Frustrating spins 7/2 on an edge-capped square

All 5 sites have spin s = 7/2. H = Σ J Sᵢ·Sⱼ over 6 bonds:
J = 2 on 1–4, 2–3
J = 1 on 1–5, 2–5
J = x on 1–2, 3–4
As x rises from 0, bound the first point x* at which the ground state's total spin changes.

Bounds are rounded outwards (lower ones down, upper ones up), and the intercepts and slopes of the states' lines are rounded up. Percentages come from the printed bounds.

Write H = A + xB. For x ≤ 0, Lieb–Mattis applies to the sublattices {1,2} and {3,4,5}, of spins 2×7/2 = 7 and 3×7/2 = 21/2, so S = 7/2. Let E be the lowest energy with S = 7/2, and F that of the other 17 sectors. Certified diagonalization (0.2 s) gives, at x = 0:
S | multiplets | energy ≥ | slope ⟨B⟩ ≤
1/2 | 80 | −72.642 | −4.476
3/2 | 154 | −76.877 | 1.467
5/2 | 216 | −80.704 | 9.700
7/2 | 260 | −84.221 | 20.087
9/2 | 280 | −79.424 | 20.623
11/2 | 280 | −73.620 | 21.007
13/2 | 264 | −66.808 | 21.349
The 11 sectors left out have energy ≥ −58.994.

Split B into solvable pieces:
  S₁·S₂ ≥ −(7/2)×(7/2 + 1) = −15.75
  S₃·S₄ ≥ −(7/2)×(7/2 + 1) = −15.75
So B ≥ −15.75 − 15.75 = −31.5. By Weyl, F ≥ −80.704 − 31.5x while E's state at x = 0 gives E ≤ −84.22 + 20.087x, so x* ≥ 3.516/51.587 ≥ 0.0681.

E and F are concave, so they lie above their chords and below their states' lines ⟨A⟩ + x⟨B⟩. The spin holds while one of E's lines is under F's chords, and has changed once one of F's lines is under E's chords. A coarse scan first finds the spin changed at x = 0.5, so start there.
x = 0.5: E ≥ −78.905 with line −75.189 − 7.431x, and F ≥ −80.067 (S = 5/2) with line −74.894 − 10.344x.
  −84.22 + 20.087x minus F's chord is −3.516 at 0 and 5.8905 at 0.5, so x* ≥ 0.5×3.516/9.4065 ≥ 0.18.
  −74.894 − 10.344x minus E's chord is 9.327 at 0 and −1.161 at 0.5, so x* ≤ 0.5×9.327/10.488 ≤ 0.45.
x = 0.3: E ≥ −79.232 with line −82.358 + 10.424x, and F ≥ −79.018 (S = 5/2) with line −79.001 − 0.053x.
  [0, 0.3] is safe: at worst, at 0.3, −79.230 < −79.018.
  −82.358 + 10.424x minus F's chord is −0.2128 at 0.3 and 2.921 at 0.5, so x* ≥ 0.3 + 0.2×0.2128/3.1338 ≥ 0.313.
  −74.894 − 10.344x minus E's chord is 1.2348 at 0.3 and −1.161 at 0.5, so x* ≤ 0.3 + 0.2×1.2348/2.3958 ≤ 0.404.
x = 0.35: E ≥ −78.806 with line −81.058 + 6.437x, and F ≥ −79.084 (S = 5/2) with line −78.17 − 2.608x.
  −82.358 + 10.424x minus F's chord is −0.2128 at 0.3 and 0.3744 at 0.35, so x* ≥ 0.3 + 0.05×0.2128/0.5872 ≥ 0.3181.
  −79.001 − 0.053x minus E's chord is 0.2151 at 0.3 and −0.21355 at 0.35, so x* ≤ 0.3 + 0.05×0.2151/0.42865 ≤ 0.3251.
x = 0.32: E ≥ −79.0372 with line −81.8983 + 8.9412x, and F ≥ −79.0284 (S = 5/2) with line −78.6911 − 1.0535x.
  [0.3, 0.32] is safe: at worst, at 0.32, −79.037 < −79.029.
  −81.8983 + 8.9412x minus F's chord is −0.008716 at 0.32 and 0.31512 at 0.35, so x* ≥ 0.32 + 0.03×0.008716/0.323836 ≥ 0.3208.
  −78.6911 − 1.0535x minus E's chord is 0.00898 at 0.32 and −0.253825 at 0.35, so x* ≤ 0.32 + 0.03×0.00898/0.262805 ≤ 0.3211.

So 0.3208 ≤ x* ≤ 0.3211. The width is 0.094% of the lower end, and Weyl's bound reached 21% of that end. To first order in x, S = 5/2 would cross at (−80.704 + 84.221)/(20.087 − 9.7) ≈ 0.339. Classical spins start to cant near 0.219. Further diagonalization finds a ground state with S = 5/2 at x = 0.322, 0.5, 1, 1.5, 2 and 3; S = 7/2 at x = 5 and 10.